Elementary eigenfunctions of an electron and the charges 7 and −2 at E = −1/2

An electron in ℝ³ has H = −½Δ − 7/r_A + 2/r_B in atomic units, with A and B fixed R apart. In ξ = (r_A+r_B)/R and η = (r_B−r_A)/R, some eigenfunctions are an exponential times a polynomial. At which distances does that happen for axial angular momentum 3 and energy −1/2? Which levels are these, and what bounds follow at other R?

Bounds are rounded outwards (lower ones down, upper ones up). Slacks come from the printed bounds.

Put p = (1/2)R and ψ = (x+iy)³f(ξ)g(η), with AB along z. Then 2r_Ar_B(H + 1/2) acts on fg as X + Y, where
X = −(ξ²−1)∂² − 8ξ∂ + p²(ξ²−1) − 10pξ and Y = −(1−η²)∂² + 8η∂ + p²(1−η²) − 18pη,
the last coefficients being R times the charges' sum 5 and difference 9. A solution needs Xf = αf and Yg = −αg. With s = ξ − 1, X acts as follows on the powers of s that multiply e^(−ps):
1 → −2p − 2ps,
s → −8 + (2p − 8)s.
So it keeps polynomials of degree 1. In w = −η − 1, −Y has the same form, and keeps those of degree 5:
1 → −10p − 10pw,
w → −8 + (−6p − 8)w − 8pw²,
w² → −20w + (−2p − 18)w² − 6pw³,
w³ → −36w² + (2p − 30)w³ − 4pw⁴,
w⁴ → −56w³ + (6p − 44)w⁴ − 2pw⁵,
w⁵ → −80w⁴ + (10p − 60)w⁵.

The leading minors of α minus the first tridiagonal matrix are
α + 2p,
α² + 8α − 4p².
The leading minors of α minus the second tridiagonal matrix begin
α + 10p,
α² + 16pα + 8α + 60p²,
α³ + 18pα² + 26α² + 92p²α + 144pα + 144α + 120p³ − 520p²,
α⁴ + 16pα³ + 56α³ + 56p²α² + 416pα² + 924α² − 64p³α − 1504p²α + 2304pα + 4320α − 240p⁴ − 8320p³ − 15600p².
Eliminating α, the two determinants share a root, for p ≠ 0, exactly when 576p⁶ − 34276p⁴ + 469980p² + 289575 = 0. That has 2 positive roots. The zeros of f on ξ > 1 and of g on |η| < 1 then say which level it is, by Sturm's theorem, and it is named after its united-atom limit.

p ≈ 4.782, R₀ in [9.5649, 9.565], α ≈ 6.37: f ≈ (ξ−1.50)e^(−pξ) has one node and g ≈ (η+2.79)(η+2.06)(η+1.58)(η+1.24)(η−0.73)e^(pη) has one node, so this is 6gφ.
p ≈ 6.101, R₀ in [12.202, 12.203], α ≈ −16.84: f ≈ (ξ+0.72)e^(−pξ) has no node and g ≈ (η+2.13)(η+1.59)(η+1.24)(η−0.58)(η−0.84)e^(pη) has 2 nodes, so this is 6hφ.

By the virial theorem the product RE falls along a level as R grows. So (−1/2)R₀/R is a lower bound at every R < R₀, and an upper bound at every R > R₀. Here it is beside enclosures from long Laguerre and Legendre series with proved tails, the slack being its distance from their nearer end:
level | R | bound | enclosure | slack/(−E)
6gφ | 9 | E ≥ −0.5314 | [−0.4919, −0.4918] | 8.0%
6gφ | 10 | E ≤ −0.4782 | [−0.5059, −0.5058] | 5.5%
6hφ | 12 | E ≥ −0.5085 | [−0.4972, −0.4971] | 2.3%
6hφ | 13 | E ≤ −0.4693 | [−0.5105, −0.5104] | 8.1%